Closed-form bounds for a C₁₃H₁₃ radical with one hexagon in the Hubbard model

The molecule is C₁₃H₁₃, with the SMILES [CH2]C1=CC=CC(=C)C1=C(C=C)C=C. Its 13 carbons, numbered in that order, have one π orbital each, and the 13 bonds are 1–2–…–7, 8–9–10–11, 12–13, 2–8, 6–8 and 9–12. The Hamiltonian is H = −t Σ hᵢⱼ + U Σ nᵢ↑nᵢ↓, where hᵢⱼ = Σσ (c†ᵢσ cⱼσ + h.c.) hops along a bond. Here t = 1 and U = 6, so energies are in units of t.

We bracket E₀, the lowest energy of this finite lattice model with 13 π electrons, from the bond graph and its spectrum. Working figures are rounded, while bounds come from interval arithmetic.

Bounds are rounded outwards (lower ones down, upper ones up), and working figures to the nearest. Gaps and percentages come from the printed bounds.

The graph is bipartite, with the seven atoms 1, 3, 5, 7, 8, 10 and 12 on one sublattice and six on the other, so by Lieb's theorem the ground state has spin 1/2. Its adjacency matrix A has one zero eigenvalue, and the others are ±x, where y = x² solves y⁶ − 13y⁵ + 61y⁴ − 131y³ + 132y² − 54y + 4 = 0. So x = 2.35085, 1.77583, 1.41421, 1.10741, 1 and 0.30590. Dropping the repulsion gives E₀ ≥ −2Σx ≥ −15.909.

At half filling the repulsion equals 3Σ(nᵢ − 1)². Shared equally among each atom's bonds, it leaves 13 dimers, whose lowest states are singlets at w/2 − √(w²/4 + 4), with w the mean of 6/degree over the two ends.

degrees | bonds | w | energy ≥
1 and 2 | 2 | 9/2 | −0.7604
1 and 3 | 2 | 4 | −0.8285
2 and 2 | 2 | 3 | −1.0000
2 and 3 | 4 | 5/2 | −1.1085
3 and 3 | 3 | 2 | −1.2361

These add up to −13.3201. Give each atom all of its repulsion and half of each hop. Its d neighbours act as one orbital with hopping √d/2, so that star's lowest energy is 1.5 − √(2.25 + d). With four of degree 1, five of degree 2 and four of degree 3, E₀ ≥ −4×0.3028 − 5×0.5616 − 4×0.7913 = −7.1844.

Langer and Mattis's bound splits H − 19.5 by spin, into two copies of Tσ + 1.5Σsᵢ(nᵢσ − ½), where Tσ is one spin's hopping and sᵢ = 2nᵢ,−σ − 1 = ±1 is conserved. With s the diagonal matrix of those signs, each is at least −½tr√(A² + 2.25 − 1.5(As + sA)). Changing sign on one sublattice reverses only the last term, so by concavity it can be dropped:
E₀ ≥ 19.5 − tr√(A² + 2.25) ≈ 19.5 − 2(2.7886 + 2.3246 + 2.0616 + 1.8645 + 1.8028 + 1.5309) − 1.5 = −6.7460, and the certified bound is E₀ ≥ −6.746.

For upper bounds, let the two spins fill the negative levels of −A with opposite staggered potentials ±Δ. At Δ = 2.7, with ω = √(x² + Δ²), each eigenvalue ±x contributes −x²/ω to the hopping energy and Δ/ω to the total staggered moment.

x | eigenvalues | ω | x²/ω | Δ/ω
2.35085 | 2 | 3.58001 | 1.54371 | 0.75419
1.77583 | 2 | 3.23165 | 0.97584 | 0.83549
1.41421 | 2 | 3.04795 | 0.65618 | 0.88584
1.10741 | 2 | 2.91828 | 0.42023 | 0.92520
1.00000 | 2 | 2.87924 | 0.34731 | 0.93775
0.30590 | 2 | 2.71727 | 0.03444 | 0.99364
0.00000 | 1 | 2.70000 | 0.00000 | 1.00000

The hopping energy is −7.95542, and the moment per atom is m = 0.897248. Each atom's double occupancy is (1 − mᵢ²)/4, and uneven moments only lower the total, so this spin-density wave's repulsion is at most 19.5(1 − m²) ≈ 3.80145, and E₀ ≤ −4.153. A self-consistent unrestricted determinant reaches −4.181, with |n↑ − n↓| = 0.95 (1, 7), 0.94 (11, 13), 0.89 (3, 4, 5, 10, 12), 0.85 (8, 9) and 0.84 (2, 6) on the atoms in brackets.

A product of singlets puts the six-electron ground state on the hexagon {2, 3, 4, 5, 6, 8} (at most −2.6485) and the two-electron one on 10–11 and 12–13 (3 − √13 = −0.6056 each), and leaves one electron on each of atoms 1, 7 and 9. The other five bonds average to zero, so E₀ ≤ −3.859.

With the unrestricted determinant, −6.746 ≤ E₀ ≤ −4.181, a gap of 61% of that state's binding energy from separate atoms. Redoing the closed-form constructions at other U gives:

U | E₀ ≥ | ≤ spin-density wave | ≤ product of singlets | gap to the best of these
0.5 | −14.514 | −14.293 | −10.806 | 1.5%
1 | −13.310 | −12.697 | −9.724 | 4.8%
2 | −11.336 | −9.726 | −7.881 | 17%
4 | −8.554 | −5.943 | −5.325 | 44%
8 | −5.513 | −3.171 | −2.992 | 74%
16 | −3.089 | −1.614 | −1.552 | 91%